The hyperfine ground state of a quantum dot with 328 nuclei

A spin 1/2, S₁, has H = Σ A S₁·I (model values, MHz) with 4 × ⁷⁵As (I = 3/2, A = 60), 24 × ¹¹⁵In (I = 9/2, A = 50), 50 × ⁷¹Ga (I = 3/2, A = 40), 50 × ¹¹⁵In (I = 9/2, A = 30), 100 × ¹¹⁵In (I = 9/2, A = 6) and 100 × ⁷¹Ga (I = 3/2, A = 1). Bound the lowest energy E₀.

Bounds are rounded outwards (lower ones down, upper ones up), term by term in the sums for δ and for the coupled state. Errors come from the printed bounds.

E₀ is at least the sum of the minima of H's parts, and for spins a ≤ b a dot product lies between −a(b+1) and ab. Nucleus by nucleus, E₀ ≥ −4×60×(1/2)×(3/2 + 1) − 24×50×(1/2)×(9/2 + 1) − 50×40×(1/2)×(3/2 + 1) − 50×30×(1/2)×(9/2 + 1) − 100×6×(1/2)×(9/2 + 1) − 100×1×(1/2)×(3/2 + 1) = −12000.

Call the groups' total spins S₂ to S₇. A star of bonds has no sign problem, so by Perron–Frobenius the ground state has each at its largest size, K = 4×3/2 = 6 for S₂, 24×9/2 = 108 for S₃, 50×3/2 = 75 for S₄, 50×9/2 = 225 for S₅, 100×9/2 = 450 for S₆ and 100×3/2 = 150 for S₇. Lieb–Mattis gives its total spin, S = |6 + 108 + 75 + 225 + 450 + 150 − 1/2| = 2027/2. The collinear state gives E₀ ≤ −(1/2)×(60×6 + 50×108 + 40×75 + 30×225 + 6×450 + 1×150) = −9180, and group by group E₀ ≥ −60×(1/2)×(6 + 1) − 50×(1/2)×(108 + 1) − 40×(1/2)×(75 + 1) − 30×(1/2)×(225 + 1) − 6×(1/2)×(450 + 1) − 1×(1/2)×(150 + 1) = −9273.5.

Slice the couplings into nested layers, each with one coupling to a sum of spins S(…):
  10 S₁·S₂ ≥ −10×(1/2)×(6 + 1) = −35
  10 S₁·S(2,3) ≥ −10×(1/2)×(114 + 1) = −575
  10 S₁·S(2,3,4) ≥ −10×(1/2)×(189 + 1) = −950
  24 S₁·S(2,3,4,5) ≥ −24×(1/2)×(414 + 1) = −4980
  5 S₁·S(2…6) ≥ −5×(1/2)×(864 + 1) = −2162.5
  S₁·S(2…7) ≥ −1×(1/2)×(1014 + 1) = −507.5
So E₀ ≥ −9210.

For spin 1/2 and A > 0 the ground state has every group up and the central spin down, mixed with single flip-flops. Its energy is −ΣAK/2 − δ, where the secular equation reads δ = Σ A²K/(2ΣAK + 2δ − A). Here 2ΣAK = 36720 and A²K = 60²×6 = 21600, 50²×108 = 270000, 40²×75 = 120000, 30²×225 = 202500, 6²×450 = 16200, 1²×150 = 150. The right side falls with δ, so upper and lower bounds alternate, starting from half the largest A:
  δ ≤ 30 gives δ ≥ 21600/36720 + 270000/36730 + 120000/36740 + 202500/36750 + 16200/36774 + 150/36779 ≥ 0.58 + 7.35 + 3.26 + 5.51 + 0.44 + 0.004 = 17.144
  δ ≥ 17.144 gives δ ≤ 21600/36694.288 + 270000/36704.288 + 120000/36714.288 + 202500/36724.288 + 16200/36748.288 + 150/36753.288 ≤ 0.59 + 7.36 + 3.27 + 5.52 + 0.45 + 0.005 = 17.195
So E₀ ≥ −(36720/4 + 17.195) = −9197.195, and E₀ ≤ −9197.144.

From above, couple spins of sizes a and b to c (a ⊗ b → c), step by step. In a coupled state Sᵢ acts as gᵢS(X) (projection theorem), with g = 1 at first. Joining X to Y adds the energy G times the product S(X)·S(Y), where G = Σ A gᵢgⱼ over the bonds between them:
  Align S(2,3,4,5) to 414: g = 1/69 for spin 6, 25/138 for spin 75, 6/23 for spin 108 and 25/46 for spin 225.
  Align S(6,7) to 600: g = 1/4 for spin 150 and 3/4 for spin 450.
  S₁ with S(2,3,4,5), 1/2 ⊗ 414 → 827/2: product (171395.75 − 0.75 − 171810)/2 = −207.5, G = 60×(1/69) + 50×(6/23) + 40×(25/138) + 30×(25/46) = 2585/69, energy < −7773.7; g scales by (0.75 − 207.5)/171395.75 = −1/829 and 830/829.
  S(1…5) with S(6,7), 827/2 ⊗ 600 → 2027/2: product (1028195.75 − 171395.75 − 360600)/2 = 248100, G = 6×(−1/829)×(3/4) + 1×(−1/829)×(1/4) = −19/3316, energy < −1421.5.
So E₀ ≤ −7773.7 − 1421.5 = −9195.2, with S = 2027/2.

Diagonalizing 7 states certifies −9197.173 ≤ E₀ ≤ −9197.172 MHz. Measured from the upper end, and relative to the 17.172 that it gains below the collinear state, the errors are 16322% for nuclei, 444% for groups, 75% for layers, 0.13% for δ's lower bound on E₀ and 11% for the coupled state. At total Sᶻ = 2027/2, ⟨Sᶻ⟩ ≈ −0.499 for S₁, 6.000 for S₂, 108.000 for S₃, 75.000 for S₄, 225.000 for S₅, 450.000 for S₆ and 150.000 for S₇, which add up to it apart from rounding.